Closed-walk bounds for the Γ-matrix Kitaev model on a modulated diamond lattice, K = (1, 3, 2)

Spins 3/2, each with five anticommuting Hermitian matrices Γ that square to 1, sit on an infinite diamond lattice with a periodic pattern of couplings. Its 3D cell has four sites (A1 to A4), and A2(0,1,0) is A2 shifted by (0,1,0) cells. Each cell's eight bonds form three symmetry classes:
class 1, K₁ = 1: A1–A4, A2–A3 (making dimers)
class 2, K₂ = 3: A1–A2, A1–A2(0,1,0), A3–A4(0,0,−1), A3–A4(0,−1,−1) (making chains)
class 3, K₃ = 2: A1–A4(1,0,0), A2–A3(1,0,0) (making dimers)
A site uses a different Γ for each of its bonds in H = Σ K ΓᵢΓⱼ. Bound the ground-state energy per site, e, without assuming a flux sector.

Bounds are rounded outwards (lower ones down, upper ones up). Gaps come from the printed bounds.

Kitaev's mapping turns H into free Majorana fermions with conserved bond signs uᵢⱼ = −uⱼᵢ = ±1. For the best signs, e = −⟨|ε|⟩/2, averaged over the eigenvalues ε of Mᵢⱼ = iKuᵢⱼ. Row sums show |ε| ≤ 9. The moments μₙ = ⟨εⁿ⟩ count closed walks, and odd loops cancel against their reverses. Let w₁, w₂, w₃, w₄, w₅ be the mean product of iu around these loops, from −1 (π flux) to 1:
w₁: A1–A2–A3(1,0,0)–A4(1,0,−1)–A3(1,1,0)–A2(0,1,0), two hexagons a cell
w₂: A1–A2–A3–A4(0,0,−1)–A3(0,1,0)–A2(0,1,0), two hexagons a cell
w₃: A1–A2–A3(1,0,0)–A2(1,0,0)–A1(1,0,0)–A4(1,0,0), four hexagons a cell
w₄: A1–A2–A3(1,0,0)–A4(1,0,−1)–A3(1,1,0)–A2(1,1,0)–A1(1,0,0)–A4(1,0,0), eight octagons a cell
w₅: A1–A2–A3(1,0,0)–A2(1,0,0)–A1(1,0,0)–A2(1,1,0)–A3(1,1,0)–A2(0,1,0), four octagons a cell
With ΣK² = 23 at A1,
  μ₂ = 23
  μ₄ = 879
  μ₆ = 39179 + 1944w₁ + 486w₂ + 432w₃
  μ₈ = 1888159 + 243648w₁ + 64800w₂ + 63360w₃ + 10368w₄ + 5184w₅
  μ₁₀ = 95481243 + 21432600w₁ + 6016680w₂ + 6294960w₃ + 1788480w₄ + 894240w₅ + 1281870v
where −1 ≤ v ≤ 1 averages the 96 further loops a cell that 10 steps can trace.

Cauchy–Schwarz gives e ≥ −√μ₂/2 ≥ −2.3980. An even polynomial that touches t = |ε| from above at 3 and 7 uses more:
  53361 + 9223t² − 137t⁴ + t⁶ − 42000t = (t − 3)²(t − 7)²(121 + 20t + t²) ≥ 0.
Averaging gives 42000⟨|ε|⟩ ≤ 184246 + 1944w₁ + 486w₂ + 432w₃, which is at most 187108, at w₁ = 1, w₂ = 1 and w₃ = 1. So e ≥ −46777/21000 > −2.2275.

For a trial sector, take u = 1 along each bond as listed, but −1 on A1–A4 and A1–A4(1,0,0), repeated in every cell. Then w₁ = 1, w₂ = 1, w₃ = 1, w₄ = 1 and w₅ = 1, and this sector has μ₄ = 879 and μ₆ = 42041. Hölder's inequality gives e ≤ −√(μ₂³/μ₄)/2 ≤ −1.8602, and polynomials under |ε| of degree 8, 12 and 32 give −2.0611, −2.1213 and −2.1688. An uncertified band sum is −2.1744.

Any even polynomial above |ε| on [0, 9] bounds e from below once every loop is given its worst flux. A linear program picks one of each degree, and Sturm's theorem checks it. The last two columns describe the uncertified optimum, and like the gap they use the loop relations.
degree | loop types | e ≥ | with loop relations | relative gap to −2.1688 | touches at t | w₁, w₂, w₃, w₄
2 | 0 | −2.3980 | −2.3980 | 11% | 4.8 | –
4 | 0 | −2.2895 | −2.2895 | 5.6% | 4.1, 9.0 | –
6 | 3 | −2.2251 | −2.2251 | 2.6% | 3.3, 7.2 | 1, 1, 1
8 | 5 | −2.2122 | −2.2075 | 1.8% | 2.9, 6.5, 9.0 | 1, 1, 1, 1
10 | 25 | −2.2016 | −2.1945 | 1.2% | 2.5, 5.7, 8.0 | 1, 1, 1, 1
12 | 83 | −2.2013 | −2.1889 | 0.93% | 2.3, 5.2, 7.5, 9.0 | 1, 1, 1, 1
Loops of types 1 and 2 merge into one of type 5, whose sign is their product. That relation requires w₁ + w₂ − w₅ ≤ 1. Without the relations, the optimum at degree 8 has w₁ = 1, w₂ = 1 and w₅ = −1, which makes the left side 3.

The best lower bound is the table's entry for degree 12 with loop relations, from a separate polynomial that isn't printed. So −2.1889 ≤ e ≤ −2.1688. At degree 12 with the loop relations, w₁ ≤ 0.24 would force e ≥ −2.1686, so over 62% of those hexagons have zero flux. The 0.0201 between the bounds is too wide for this energy argument to fix the sign of w₂ or w₃. Only w₁, w₂ and w₃ were tested in this way.